Effective mass along ∇x from the ground state's density, in a body-centred orthorhombic lattice with space group Immm

In the infinite continuum, H = −∇² + (∇²√ρ)/√ρ has ground state √ρ, where

ρ = 1 + 0.4 C₁ + 0.4 C₂
C₁ = cos x cos y
C₂ = cos y cos z

The coordinates are the phases of the reciprocal basis vectors, in which ∇² = ∂x² + 0.75∂y² + 1.25∂z². For small k along ∇x the lowest band is φ|k|². Bound φ = m/m*, which is also a mean-field condensate's superfluid fraction at this density.

Bounds are rounded outwards (lower ones down, upper ones up). Percentages come from the printed numbers.

For periodic u, the state √ρ exp(iκ(x + u)) has energy κ²J, where J = ⟨ρ|∇(x + u)|²⟩ is a mean over the cell. The best u is exact to order κ², so φ = min J. Term by term, 0.2 ≤ ρ ≤ 1.8, so φ ≥ 0.2. By Cauchy–Schwarz, any conserved current also gives a lower bound. A uniform one gives φ ≥ 1/⟨1/ρ⟩ ≥ 0.89, and straight streamlines (Leggett) the mean of each line's harmonic mean, φ ≥ 0.95. At fixed x, ρ averages to 1, so no u(x) improves on φ ≤ 1.

Any u has a residual r = ∇·ρ∇(x + u), and correcting it would lower J by exactly ⟨r (−∇·ρ∇)⁻¹ r⟩. Replacing ρ there by its extremes puts the minimum between J − R/0.2 and J − R/1.8, where R = ⟨r (−∇²)⁻¹ r⟩. These five waves are needed, with −∇²f = tf:

wave | t | mean square
f₁ = sin x cos y | 1.75 | 1/4
f₂ = sin x cos z | 2.25 | 1/4
f₃ = sin 2x | 4 | 1/2
f₄ = sin x cos 2y cos z | 5.25 | 1/8
f₅ = sin 2x cos 2y | 7 | 1/4

∇x·∇C₁ = −f₁ and ∇x·∇C₂ = 0. So u = 0 has r = −0.4 f₁ and R = 0.4²×(1/4)/1.75 ≈ 0.02286, giving 0.885 ≤ φ ≤ 0.988, which gains nothing from below. Next vary u in f₁.

−∇·(C₁∇f₁) = (1/2) f₃ + (7/8) f₅
−∇·(C₂∇f₁) = (1/2) f₂ + (5/4) f₄

With coefficient c₁, J = 1 + 0.2 c₁ + 0.4375 c₁². Near its minimum, u = −0.23 f₁ has J ≈ 0.97714 and
r = 0.0025 f₁ + 0.046 f₂ + 0.046 f₃ + 0.115 f₄ + 0.0805 f₅.
Then R ≈ 0.001047 (its largest parts being 30% from f₄, 25% from f₃ and 22% from f₂), so 0.9719 ≤ φ ≤ 0.9766. The best u has the symmetry of ∇x·∇ρ, and all such waves up to a cutoff give:

symmetrized waves in u | J ≤ | φ ≥ | φ ≤ | width/(1 − φ) | time
1 with t ≤ 1.75 | 0.9772 | 0.9719 | 0.9766 | 19% | 0.9 ms
3 with t ≤ 4 | 0.9767 | 0.9736 | 0.9764 | 12% | 0.8 ms
7 with t ≤ 7 | 0.97598 | 0.97566 | 0.97594 | 1.2% | 0.8 ms
16 with t ≤ 13.25 | 0.975903 | 0.975847 | 0.975897 | 0.21% | 0.8 ms
38 with t ≤ 24 | 0.9758871 | 0.9758836 | 0.9758867 | 0.013% | 1 ms
84 with t ≤ 43 | 0.97588598 | 0.97588579 | 0.97588596 | 0.00070% | 2 ms

So 1.02470989 ≤ m*/m ≤ 1.02471008. Second order in ρ − 1 gives 1 − 0.02286, which is provably too high, by about 5.2% of 1 − φ. Along ∇y, φ lies in [0.9657, 0.9658], so that direction is heavier. Along ∇z, φ lies in [0.9734, 0.9735], so that direction is heavier.

Changing the modulation gives:

ρ | second order | certified φ
1 + 0.2 C₁ + 0.2 C₂ | 0.9943 | [0.9942, 0.9943]
1 + 0.4 C₂ | 1 | 1
1 + 0.4 C₁ | 0.9771 | [0.9766, 0.9767]